Extinction rate of a population with double branching and erosion

Each site of an infinite chain is empty (0) or holds a particle (1). Strings of adjacent sites change as follows:
1 → 0 at rate 1
010 → 111 at rate 1.5
10 → 00 and 01 → 00 at rate 0.5 each
Bound the gap α above the empty state: the supremum of the rates at which the mean particle number decays exponentially from every finite start.

Bounds are rounded outwards (lower ones down, upper ones up). The percentage width comes from the printed bounds.

Let [w] count the occurrences of a pattern w, with * for any site, and let a prime denote the expected rate of change. Empty sites can be eliminated, as in [10] = [1] − [11]. Then
[1]′ = [1] − 5[11] + 3[111]
[11]′ = 3[1] − 9[11] + 3[1*1] + [111] − 1.5[1*11] − 1.5[11*1] + 3[1111]
[111]′ = 1.5[1] − 3[11] + 3[1*1] − 5.5[111] + [1111] − 3[11*11] + 3[11111]

Lower bounds. These equations need not close. It is enough to find a combination F, at least a multiple of the particle number, with F′ ≤ −γF in every finite configuration; then α ≥ γ.
- F = [1] has F′ = [1] − 5[11] + 3[111]. On the configurations 1, 11, 101, 111, 1001, 1011, 1101, 1111, −F′/F is −1.00, 1.50, −1.00, 1.33, −1.00, 0.67, 0.67, 1.25. In general −F′ + F = 2[11] + 3[011] ≥ 0, which does not show decay.
- F = 50[1] − 21[11] = 29[1] + 21[01] has F′ = −13[1] − 61[11] − 63[1*1] + 129[111] + 31.5[1*11] + 31.5[11*1] − 63[1111]. On the configurations 1, 11, 101, 111, 1001, 1011, 1101, 1111, −F′/F is 0.26, 1.10, 0.89, 0.88, 0.26, 1.02, 1.02, 0.75. In general −F′ − 0.26F = 0.46[11] + 34.5[011] + 31.5[101] + 31.5[0011] + 31.5[0101] ≥ 0, so α ≥ 0.26.
- F = 30[1] − 21[11] + 8[111] = 17[1] + 5[01] + 8[010] has F′ = −21[1] + 15[11] − 39[1*1] + 25[111] + 31.5[1*11] + 31.5[11*1] − 55[1111] − 24[11*11] + 24[11111]. On the configurations 1, 11, 101, 111, 1001, 1011, 1101, 1111, −F′/F is 0.70, 0.69, 1.35, 0.84, 0.70, 0.80, 0.80, 0.81. In general −F′ − 0.69F = 0.045[1] + 0.255[010] + 0.225[111] + 7.5[0101] + 8[0111] + 7.5[1010] + 24[01010] ≥ 0, so α ≥ 0.69.

Upper bounds. Ending the process once its particles span more than 3 sites only speeds the decay. The shapes 1, 11, 101, 111 then have the generator G = [[−3.5,0,0,1.5], [3,−3,0,0], [4,0,−7,0], [0,3,1,−4]]. The vector f = (6, 9, 4, 10) has −Gf = (6, 9, 4, 9) ≤ 1.00f, so α ≤ 1.00. Widths 2, 4, 6, 9, 12 with f optimized give 3.00, 0.827, 0.7881, 0.78306, 0.782860 (the last in 4 s).

An F with F′ ≥ −γF likewise gives α ≤ γ. Linear programs over the patterns up to each length, verified in integers, give:
length | α ≥ | α ≤ | seconds
1 | fails (≈ −1.0) | 1.50 | 0.2
2 | 0.267 | 1.17 | 0.2
3 | 0.697 | 0.920 | 0.2
4 | 0.764 | 0.835 | 0.2
5 | 0.7813 | 0.798 | 0.3
6 | 0.78267 | 0.7874 | 0.6
8 | 0.782840 | 0.78333 | 12

So 0.782840 ≤ α ≤ 0.782860, a width of 0.0026% of the upper bound. Of the lengths tried, 2 is the first to prove exponential extinction.